Choosing N-representability conditions beyond P, Q and G: 7 electrons in 7 orbitals of the radical cation of ethynol with its C1–C2–O angle at 180°

C₂H₂O⁺, the radical cation of ethynol (SMILES C#CO, with its heavy atoms numbered from the left), with its C1–C2–O angle set to 180°. It lies in the xy plane. Bond lengths in Å: C1–C2 1.24; C2–O 1.22; O–H5 0.99. We keep 7 electrons in 7 atom-centred combinations of ROHF/cc-pVDZ orbitals of the doublet, and freeze the other 14. They are 1 = sp(O→H5), 2 = s(H5), 3 = pz(C2), 4 = pz(O), 5 = p(C1), 6 = p(C2), 7 = pz(C1).

H = Σ h_pq E_pq + ½ Σ (pq|rs)(E_pq E_rs − δ_qr E_ps), where E_pq = a_p†a_q + b_p†b_q, and a and b annihilate up and down electrons. Our bounds are for this finite model, defined by these rounded integrals, with h_pq = h_qp, (pq|rs) = (qp|rs) = (rs|pq) and all others zero. Repulsion integrals under 2 were replaced by their mean field. All energies are in millihartree.
h11 = −4103, h22 = −2608, h33 = −2951, h44 = −3680, h55 = −2379, h66 = −2934, h77 = −2356, h12 = −422, h15 = 26, h16 = −99, h25 = 9, h26 = −4, h34 = −135, h37 = −142, h47 = 8, h56 = −134
(11|11) = 1072, (11|22) = 551, (11|33) = 352, (11|44) = 802, (11|55) = 210, (11|66) = 360, (11|77) = 201, (22|22) = 778, (22|33) = 248, (22|44) = 427, (22|55) = 167, (22|66) = 253, (22|77) = 164, (33|33) = 671, (33|44) = 376, (33|55) = 350, (33|66) = 595, (33|77) = 362, (44|44) = 816, (44|55) = 218, (44|66) = 372, (44|77) = 211, (55|55) = 622, (55|66) = 360, (55|77) = 562, (66|66) = 660, (66|77) = 352, (77|77) = 631
(12|12) = 21, (14|14) = 79, (16|16) = 3, (24|24) = 6, (34|34) = 6, (36|36) = 35, (37|37) = 7, (46|46) = 2, (56|56) = 7, (57|57) = 32
(11|12) = −2, (11|15) = 3, (11|16) = −21, (11|34) = −12, (11|37) = −11, (11|47) = 12, (11|56) = −18, (22|12) = 42, (22|16) = −6, (22|25) = 3, (22|26) = −4, (22|37) = −4, (22|47) = 2, (22|56) = −6, (33|25) = −2, (33|34) = −5, (33|37) = −6, (33|47) = −5, (33|56) = −4, (44|12) = −17, (44|15) = 3, (44|16) = −7, (44|26) = 2, (44|34) = −5, (44|37) = −12, (44|47) = 11, (44|56) = −17, (55|15) = 4, (55|16) = −4, (55|34) = −10, (55|37) = −2, (55|47) = 6, (55|56) = −2, (66|25) = −2, (66|34) = −5, (66|37) = −5, (66|47) = −3, (66|56) = −3, (77|15) = 4, (77|16) = −4, (77|34) = −11, (77|37) = −2, (77|47) = 7
(13|14) = −6, (14|17) = 2, (14|24) = 3, (14|36) = 2, (14|45) = −4, (14|46) = 3, (16|34) = 2, (34|37) = −2, (36|57) = 5, (37|56) = 4

How cheaply can we bound the energy E of the lowest doublet to within 0.7? The variational 2-RDM (two-electron reduced density matrix) lower bound, or bootstrap, is a semidefinite program. Its unknowns are the one- and two-body moments (expectation values), and it minimizes ⟨H⟩ under conditions that the true state meets. The moments that it finds, the minimizer, need not be those of any state. They can be taken real, and averaged over spin rotations and the changes of orbitals' signs that leave H unchanged. For an open shell, averaging over rotations makes the program smaller but the bound weaker. We start with the sum rules ⟨N⟩ = 7, ⟨E_pq N⟩ = 7⟨E_pq⟩ and ⟨S²⟩ = ¾, and with ⟨O†O⟩ ≥ 0 for every O that removes two electrons (the P condition), adds two (Q) or moves one (G). At each step we try further conditions, going on to larger ones, up to a limit, if none gains much. We shortlist them by their results, and from that list keep the cheapest that meets the target, or else the cheapest that gains at least half as much as the best.

For orbital 1, say, α1 = a1†a1, β1 = b1†b1, α1′ = 1 − α1, n1 = E11, m1 = 2 − n1, q1 = n1 − 1, S1 is its spin, and z1 and s1 project on zero and single occupation. A configuration lists the number of electrons in each orbital. The upper bound comes from a trial state, here the lowest doublet eigenvector, at −15243.25. Its main configurations, with their weights rounded down, are 2002111 11.5%, 1102111 11.4%, 2011111 8.8%, 1112110 7.7%, 2012110 7.1%, 1111111 6.4%. Numbers are computed in floating point unless they are called proved. Proved bounds are rounded outwards. Unproved energies and gains can be off by 1 in their last digit, as we round them so that they add up. Working uses the printed numbers, an expectation value given without working uses the unrounded moments, and a 0 may be a small number rounded.

Step 1. P, Q and G give −15261.81, which leaves a gap of 18.56. We show a few of the moments, rounded, in units of 10⁻³. We mostly pick ones that differ a lot from the trial state's, or that a test below depends on.
moment | meaning | trial state | minimizer
s2 | s(H5) singly occupied | 452 | 463
q1m4 | excess electrons in sp(O→H5) times holes in pz(O) | 186 | 209
S3·S4 | spin correlation of pz(C2) and pz(O) | −171 | −197
S3·S7 | spin correlation of pz(C2) and pz(C1) | −53 | −97
S5·S7 | spin correlation of p(C1) and pz(C1) | 21 | 47
E61 | an electron from sp(O→H5) to p(C2) | 170 | 184
E73 | an electron from pz(C2) to pz(C1) | 481 | 503
Against the trial state, the minimizer changes the terms of H that move no electrons by −23.1. Among the others, it saves most on moving an electron from pz(C2) to pz(C1) (−8.5), then an electron from sp(O→H5) to p(C2) (−4.0).

Erdahl's T1 condition is ⟨O†O + OO†⟩ ≥ 0 for any sum O of products of three annihilators. The three-body terms cancel. T2 is like T1, but for products of a creator followed by two annihilators. The negative eigenvalues of the whole T1 matrix, over spin orbitals, add up to −417 in those units, with most weight on products of the orbitals 345 (8%), 347 (7%), 124 (6%) and 456 (4%). Those of T2 add up to −1671, led by 6†34 (2%), 4†34 (2%), 3†34 (2%) and 7†37 (2%).

To find the numbered tests, we scan thousands of simple inequalities at the minimizer, and pick a few that it breaks, favouring short ones with a large estimated gain. For contrast, we sometimes add one that it meets.

(1) X = α3 + α7 − α4′ takes integer values, so X(X − 1) ≥ 0.
⟨½X(X − 1)⟩ = ⟨α4′ − α3α4′ + α3α7 − α4′α7⟩ = 194 − 186 + 45 − 59 = −6, which is impossible. The trial state gives 0.4.

(2) X = m4 − q1 − q2, or 4 less the electrons in sp(O→H5), s(H5) and pz(O), takes integer values, so X² ≥ X.
⟨X⟩ = ⟨m4 − q1 − q2⟩ = 388 − 439 − (−455) = 404
⟨X²⟩ = ⟨2 + m4 − s1 − s2 + 2 z4 + 2 q1q2 − 2 q1m4 − 2 q2m4⟩ = 2000 + 388 − 465 − 463 + 2(5) + 2(−517) − 2(209) − 2(−189) = 396
⟨½X(X − 1)⟩ = ½(396) − ½(404) = −4, which is impossible. The trial state gives 17.3. Mixing in 4/21.3 ≈ 19% of the trial state would repair it, so alone it can close at most that much of the gap.

Braces limit O to some orbitals. Three sets in braces give the orbitals for each of O's three factors. Doublet or quartet limits O to that spin. We can ask that a few orbitals have a positive reduced density matrix, with only the electron numbers and spins that the other orbitals can complete. Its higher moments are new unknowns, shared with any other condition on those orbitals.
A condition's cost is its number of Lagrange multipliers: one for an equation or inequality, and r(r + 1)/2 for each spin block with r rows, which makes 3724 for P, Q and G. Its least eigenvalue is that of its matrix at the current minimizer, in the moments' units, with a row for each distinct product of operators. Its gain is the rise in the bound when we add it and solve again. A density matrix has a row for each allowed state. Higher moments are chosen to make the least eigenvalue as large as possible, even where kept conditions share them.
To search for good orbitals for a type of condition, we estimate the gains of many choices, solve with up to three of the most promising, and list the best. Other candidates may just take the orbitals of a numbered test. In all we solve with 14 conditions, and list 8.
condition | cost | least eigenvalue | gain
(2) alone | 1 | – | 0.17
(1) for every choice of orbitals | 35 | – | 1.00
(2) for every choice of orbitals | 35 | – | 0.22
quartet T2 on {3,4,7} | 45 | −6.5 | 1.11
quartet T1 on {3,4,5,6,7} | 55 | −5.7 | 1.50
density matrix of {3,4,7} | 105 | −0.79 | 2.62
T1 on {1,2,4,6} | 220 | −3.1 | 2.59
T1 on {3,7}{3,4,7}{4,5,6} | 281 | −10 | 4.35
We keep the density matrix of {3,4,7}, and the gap falls to 15.94.

Step 2. The unit is now 10⁻⁴.
moment | meaning | trial state | minimizer
q1m4 | excess electrons in sp(O→H5) times holes in pz(O) | 1860 | 2039
q1q3 | excess electrons in sp(O→H5) times excess electrons in pz(C2) | −1119 | −995
S3·S6 | spin correlation of pz(C2) and p(C2) | 86 | 253
S5·S7 | spin correlation of p(C1) and pz(C1) | 211 | 452
E73 | an electron from pz(C2) to pz(C1) | 4806 | 4919

The negative eigenvalues of T1 add up to −3587, led by 124 (6%), 345 (6%), 456 (4%) and 567 (4%). Those of T2 add up to −15887, led by 5†56 (1%), 6†34 (1%), 3†12 (1%) and 6†56 (1%).

(3) This tests the amplitude for moving an electron from s(H5) to p(C2) with the T1 operators u = a1a2b4, v = a1b4a6 and w = a1b2a4, writing (u,v) for ⟨u†v + vu†⟩.
(u,u) = ⟨α1α2β4 + α1′α2′β4′⟩ = ⟨β4′ + α1α2 − α1β4′ − α2β4′⟩ = 1896 + 52 − 1511 − 424 = 13
(v,v) = ⟨α1β4α6 + α1′β4′α6′⟩ = ⟨β4′ − α1β4′ + α1α6 − β4′α6⟩ = 1896 − 1511 + 3396 − 872 = 2909
(w,w) = ⟨α1β2α4 + α1′β2′α4′⟩ = ⟨α4′ + α1β2 − α1α4′ − β2α4′⟩ = 1896 + 2279 − 1404 − 424 = 2347
(u,v) = ⟨−a6†a2α1 + a6†a2β4′⟩ = −(−380) + (−103) = 277
(u,w) = ⟨−a2†b4†b2a4⟩ = −118
(v,w) = ⟨a6†b4†b2a4⟩ = −2
For O = 19u − 2v + w, (O,O) = 361(13) + 4(2909) + 2347 − 76(277) + 38(−118) − 4(−2) = −6852, which is impossible. The trial state gives 3682.

(4) This tests the amplitude for moving an electron from s(H5) to p(C2) with the T2 operators u = b3†a1a2, v = b3†a1a6 and w = b3†a2a6.
(u,u) = ⟨α1α2β3′ + α1′α2′β3⟩ = ⟨β3 + α1α2 − α1β3 − α2β3⟩ = 3627 + 52 − 2690 − 952 = 37
(v,v) = ⟨α1β3′α6 + α1′β3α6′⟩ = ⟨β3 − α1β3 + α1α6 − β3α6⟩ = 3627 − 2690 + 3396 − 1471 = 2862
(w,w) = ⟨α2β3′α6 + α2′β3α6′⟩ = ⟨β3 − α2β3 + α2α6 − β3α6⟩ = 3627 − 952 + 1360 − 1471 = 2564
(u,v) = ⟨a6†a2α1 − a6†a2β3⟩ = −380 − (−27) = −353
(u,w) = ⟨−a6†a1α2 + a6†a1β3⟩ = −228 + 292 = 64
(v,w) = ⟨−a2†a1β3 + a2†a1α6⟩ = −1497 + 2099 = 602
For O = 14u + 2v − w, (O,O) = 196(37) + 4(2862) + 2564 + 56(−353) − 28(64) − 4(602) = −2704, which is impossible. The trial state gives 793.

T2′ extends T2 by letting each of its two squares add its own single annihilators, on any of the same orbitals, to O.
We solve with 23 conditions, and list 10.
condition | cost | least eigenvalue | gain
T1 on {1}{4}{2,6} | 13 | −25 | 1.55
T2 on {3}†{1,2}{2,6} | 34 | −14 | 0.20
density matrix of {1,2,6} | 105 | −2.1 | 0.76
T1 on {3,7}{5,6}{3,4,7} | 157 | −84 | 2.52
quartet T1 on {1,2,3,4,6,7} | 210 | −39 | 1.39
T1 on {1,2,4,6} | 220 | −32 | 2.53
T1 on {3,7}{3,4,7}{4,5,6} | 281 | −84 | 2.52
T2′ on {1,2,6} | 606 | −24 | 0.45
T1 on {3,4,5,6,7} | 875 | −103 | 3.15
T2′ on {3,4,5,6,7}†{3}{4,5,7} | 940 | −35 | 0.45
We keep T1 on {3,7}{5,6}{3,4,7}, and the gap falls to 13.42.

Step 3. The unit is now 10⁻³.
moment | meaning | trial state | minimizer
S1·S2 | spin correlation of sp(O→H5) and s(H5) | −330 | −334
S3·S7 | spin correlation of pz(C2) and pz(C1) | −53 | −74
S5·S7 | spin correlation of p(C1) and pz(C1) | 21 | 39
E73 | an electron from pz(C2) to pz(C1) | 481 | 495
E12E61 | electrons from s(H5) to sp(O→H5) and from sp(O→H5) to p(C2) | 144 | 162

The negative eigenvalues of T1 add up to −284, led by 124 (7%), 567 (4%), 135 (4%) and 356 (4%). Those of T2 add up to −1226, led by 3†12 (2%), 5†56 (2%), 6†56 (1%) and 6†12 (1%).

(5) This tests the amplitude for moving an electron from s(H5) to p(C2) with the T2 operators u = b1†a1a2, v = b1†a1a6, w = b2†a2a5 and x = b4†a2a4.
(u,u) = ⟨α1β1′α2 + α1′β1α2′⟩ = ⟨β1 − α1β1 + α1α2 − β1α2⟩ = 10
(v,v) = ⟨α1β1′α6 + α1′β1α6′⟩ = ⟨β1 − α1β1 + α1α6 − β1α6⟩ = 219
(w,w) = ⟨α2β2′α5 + α2′β2α5′⟩ = ⟨β2 − α2β2 + α2α5 − β2α5⟩ = 220
(x,x) = ⟨α2α4β4′ + α2′α4′β4⟩ = ⟨α4′ − α2α4′ + α2β4′ − α4′β4′⟩ = 169
(u,v) = ⟨a6†a2α1 − a6†a2β1⟩ = −41
(u,w) = ⟨a5†b1†b2a1⟩ = −24
(u,x) = ⟨a1†b4†b1a4⟩ = −10
(v,w) = 0
(v,x) = 0
(w,x) = ⟨−a5†b4†b2a4⟩ = −1
For O = 17u + 3v + 2w + x, (O,O) = 289(10) + 9(219) + 4(220) + 169 + 102(−41) + 68(−24) + 34(−10) + 12(0) + 6(0) + 4(−1) = −248, which is impossible. The trial state gives 210.

We solve with 11 conditions, and list 6.
condition | cost | least eigenvalue | gain
(5) with any coefficients | 10 | −0.80 | 0.28
T1 on {1,2,4,6} | 220 | −3.9 | 1.83
quartet T1 | 630 | −4.7 | 1.78
T1 on {2,6}{1,2,4}{1,3,4,7} | 771 | −4.5 | 2.35
T2 on {1,2,4}†{2,6}{1,4,5} | 837 | −1.1 | 0.54
density matrix of {1,2,4,6} | 943 | −0.08 | 4.18
We keep T1 on {2,6}{1,2,4}{1,3,4,7}, and the gap falls to 11.07.

Step 4. The unit is now 10⁻⁴.
moment | meaning | trial state | minimizer
S3·S7 | spin correlation of pz(C2) and pz(C1) | −526 | −732
S5·S7 | spin correlation of p(C1) and pz(C1) | 211 | 403
S6·S7 | spin correlation of p(C2) and pz(C1) | −218 | −405
E61 | an electron from sp(O→H5) to p(C2) | 1700 | 1869
E73 | an electron from pz(C2) to pz(C1) | 4806 | 4947
Against the trial state, the minimizer changes the terms of H that move no electrons by −14.9. Among the others, it saves most on moving an electron from pz(C2) to pz(C1) (−5.3), then an electron from sp(O→H5) to p(C2) (−4.9).

The negative eigenvalues of T1 add up to −2124, led by 345 (5%), 567 (4%), 135 (4%) and 456 (4%).

We solve with 8 conditions, and list 4.
condition | cost | least eigenvalue | gain
T1 on {1,2,5,6} | 220 | −48 | 0.66
quartet T1 | 630 | −36 | 0.86
density matrix of {3,4,5,7} | 943 | −1.7 | 3.11
density matrix of {1,2,4,6} | 943 | −0.60 | 1.94
We keep the density matrix of {3,4,5,7}, and the gap falls to 7.96.

Step 5.
moment | meaning | trial state | minimizer
S4·S6 | spin correlation of pz(O) and p(C2) | −82 | −168
S5·S7 | spin correlation of p(C1) and pz(C1) | 211 | 428
S6·S7 | spin correlation of p(C2) and pz(C1) | −218 | −403
E61 | an electron from sp(O→H5) to p(C2) | 1700 | 1852
E73 | an electron from pz(C2) to pz(C1) | 4806 | 4827

The negative eigenvalues of T1 add up to −1819, led by 356 (6%), 456 (6%), 567 (5%) and 156 (4%). Those of T2 add up to −8209, led by 5†56 (2%), 6†56 (2%), 3†56 (2%) and 7†56 (2%).

(6) Let T = S3 + S4 + S7, the spin of pz(C2), pz(O) and pz(C1), and R = S − T. They must couple to spin ½, so T·S = ½(S² + T² − R²) is 0 if T² = 0, and otherwise has these ranges: T² = ¾, −¼ to ¾; T² = 2, −½ to 1; T² = 15/4, −¾ to 5/4. So T² − T·S ≥ 0.
⟨T·R⟩ = ⟨S1·S3 + S2·S3 + S3·S5 + S3·S6 + S1·S4 + S2·S4 + S4·S5 + S4·S6 + S1·S7 + S2·S7 + S5·S7 + S6·S7⟩ = −66 + 42 + (−88) + 135 + 124 + (−139) + 158 + (−168) + 2 + (−38) + 428 + (−403) = −13
With T·S = T² + T·R, ⟨T² − T·S⟩ = ⟨−T·R⟩ = 13, so it holds. The trial state gives 27.3.

Three-positivity is ⟨O†O⟩ ≥ 0 for every O with terms of degree one and three, with the three-body moments as new unknowns.
We solve with 32 conditions, and list 12. From a long list like this one we also drop some at random, but never the best of all.
condition | cost | least eigenvalue | gain
(6) for every choice of orbitals | 35 | – | 0.00
T1 on {1,2,5,6} | 220 | −38 | 0.60
quartet T2 on {1,2,5,6}†{1,4,5,6}{2,4,5,6} | 820 | −35 | 0.54
T1 on {1,2,4,5,6} | 875 | −38 | 0.75
density matrix of {1,2,4,6} | 943 | −0.48 | 2.09
quartet T2 on {1,2,3,4,6,7}†{1,4,5,6}{2,4,5,6} | 1830 | −31 | 0.71
T1 on {1,5,6}{1,2,3,6,7}{2,3,5,6,7} | 2143 | −85 | 1.51
T1 on {1,2,3,5,6,7} | 2695 | −85 | 1.56
quartet T2 on {1,2,3,4,5,6,7}†{1,3,4,5,6}{2,3,4,5,6} | 5565 | −43 | 1.33
three-positivity on {1,2,4,6} | 5732 | −24 | 1.79
all of T1 | 6958 | −100 | 3.03
quartet T2 | 10878 | −53 | 2.27
We keep the density matrix of {1,2,4,6}, and the gap falls to 5.87.

Step 6.
moment | meaning | trial state | minimizer
S5·S7 | spin correlation of p(C1) and pz(C1) | 211 | 428
S6·S7 | spin correlation of p(C2) and pz(C1) | −218 | −404
E61 | an electron from sp(O→H5) to p(C2) | 1700 | 1750
E21q5 | an electron from sp(O→H5) to s(H5), times excess electrons in p(C1) | 210 | 151
E21q6 | an electron from sp(O→H5) to s(H5), times excess electrons in p(C2) | −140 | −177

The negative eigenvalues of T1 add up to −1644, led by 356 (7%), 567 (6%), 156 (6%) and 456 (4%). Those of T2 add up to −7028, led by 5†56 (2%), 6†56 (2%), 2†56 (2%) and 3†56 (2%).

(7) This tests the amplitude for moving an electron from sp(O→H5) to p(C1) with the T2 operators u = b2†a5a6, v = b1†a5a6, w = b2†a1a6 and x = b1†a1a6.
(u,u) = ⟨β2′α5α6 + β2α5′α6′⟩ = ⟨β2 − β2α5 − β2α6 + α5α6⟩ = 91
(v,v) = ⟨β1′α5α6 + β1α5′α6′⟩ = ⟨β1 − β1α5 − β1α6 + α5α6⟩ = 98
(w,w) = ⟨α1β2′α6 + α1′β2α6′⟩ = ⟨β2 − α1β2 + α1α6 − β2α6⟩ = 2549
(x,x) = ⟨α1β1′α6 + α1′β1α6′⟩ = ⟨β1 − α1β1 + α1α6 − β1α6⟩ = 2199
(u,v) = ⟨b2†b1 − b2†b1α5 − b2†b1α6⟩ = −9
(u,w) = ⟨−a5†a1β2 + a5†a1α6⟩ = −480
(u,x) = ⟨−a5†b1†b2a1⟩ = 249
(v,w) = ⟨−a5†b2†b1a1⟩ = 192
(v,x) = ⟨−a5†a1β1 + a5†a1α6⟩ = −334
(w,x) = ⟨b2†b1 − b2†b1α1 − b2†b1α6⟩ = −1064
For O = 11u − 6v + 2w − x, (O,O) = 121(91) + 36(98) + 4(2549) + 2199 − 132(−9) + 44(−480) − 22(249) − 24(192) + 12(−334) − 4(−1064) = −2836, which is impossible. The trial state gives 2882. So alone it can close at most 2836/5718 ≈ 50% of the gap.

We solve with 7 conditions, and list 6.
condition | cost | least eigenvalue | gain
(7) alone | 1 | – | 0.07
quartet T1 | 630 | −19 | 0.27
density matrix of {1,2,5,6} | 943 | −1.5 | 0.96
three-positivity on {1,5,6,7} | 5732 | −40 | 1.09
all of T1 | 6958 | −107 | 2.01
T2 on {1,2,3,4,5,6,7}†{1,3,4,5,7}{3,4,5,6,7} | 34006 | −117 | 2.28
We keep all of T1, and the gap falls to 3.86.

Step 7.
moment | meaning | trial state | minimizer
S2·S7 | spin correlation of s(H5) and pz(C1) | −24 | 7
S5·S7 | spin correlation of p(C1) and pz(C1) | 211 | 301
S6·S7 | spin correlation of p(C2) and pz(C1) | −218 | −328
E61 | an electron from sp(O→H5) to p(C2) | 1700 | 1735
E73 | an electron from pz(C2) to pz(C1) | 4806 | 4831
Against the trial state, the minimizer changes the terms of H that move no electrons by −7.3. Among the others, it saves most on moving an electron from sp(O→H5) to p(C2) (−1.0), then an electron from pz(C2) to pz(C1) (−0.9), then an electron from pz(O) to pz(C2) (−0.5).

The whole T1 matrix has hardly any negative part. The negative eigenvalues of T2 add up to −878, led by 5†56 (9%), 6†56 (8%), 3†34 (2%) and 1†12 (2%).

We solve with 6 conditions, and list 5.
condition | cost | least eigenvalue | gain
quartet T1 | 630 | 0 | 0.00
density matrix of {1,5,6,7} | 943 | −0.25 | 0.74
quartet T2 on {2,3,4,5,6,7}†{1,3,4,5,6,7}{2,3,4,5,6,7} | 8001 | −9.5 | 0.13
T2′ on {1,4,5,6,7}†{3,4,5,6,7}{1,2,4,5,6,7} | 32545 | −77 | 2.20
T2 on {1,2,3,4,5,6,7}†{1,3,4,5,7}{3,4,5,6,7} | 34006 | −43 | 0.96
The last addition has cut the gain of quartet T1 from 0.27 to 0.00. We keep T2′ on {1,4,5,6,7}†{3,4,5,6,7}{1,2,4,5,6,7}, and the gap falls to 1.66.

Step 8.
moment | meaning | trial state | minimizer
S1·S7 | spin correlation of sp(O→H5) and pz(C1) | 17 | 33
S2·S3 | spin correlation of s(H5) and pz(C2) | 36 | 18
S2·S7 | spin correlation of s(H5) and pz(C1) | −24 | −50
E51 | an electron from sp(O→H5) to p(C1) | −810 | −826
E61 | an electron from sp(O→H5) to p(C2) | 1700 | 1718

The whole T1 matrix has hardly any negative part. The negative eigenvalues of T2 add up to −99, led by 1†12 (6%), 2†12 (5%), 3†56 (4%) and 5†12 (3%).

condition | cost | least eigenvalue | gain
quartet T1 | 630 | 0 | 0.00
three-positivity on {1,2,3,4,6} | 21330 | −3.1 | 0.37
T2 on {1,2,3,4,5,6,7}†{1,3,4,5,7}{3,4,5,6,7} | 34006 | −1.1 | 0.00
We keep three-positivity on {1,2,3,4,6}, and the gap falls to 1.29.

We stop here, at our limit of eight steps.

These eight additions cost 63752, and fall short of the target. Leaving out each addition in turn would lose 0.00, 0.00, 0.00, 0.16, 0.03, 0.34, 1.45 and 0.37. For comparison, P, Q and G would leave 7.00 with all of T1 at a cost of 6958, or 0.94 with all of T2′ at a cost of 74781.

For the member of the multiplet with Sz = S, which S₊ annihilates, instead of the average over rotations, P, Q and G alone would cost 10675 and leave an energy gap of 8.91.

For the conditions that we kept, the Lagrange multipliers write H as a constant plus terms with nonnegative expectation values (a sum-of-squares certificate, too long to print). Rounding them and the trial state, checking in exact arithmetic and rounding the result outwards proves −15244.55 ≤ E ≤ −15243.25.
Evaluating the certificate in the trial state shows where the remaining gap is, rounded so as to add up: 0.01 in P, 0.01 in Q, 0.46 in G, 0.14 in the density matrix of {3,4,5,7}, 0.02 in the density matrix of {1,2,4,6}, 0.16 in all of T1, 0.36 in T2′ on {1,4,5,6,7}†{3,4,5,6,7}{1,2,4,5,6,7} and 0.13 in three-positivity on {1,2,3,4,6}. The other conditions have under 0.01 each.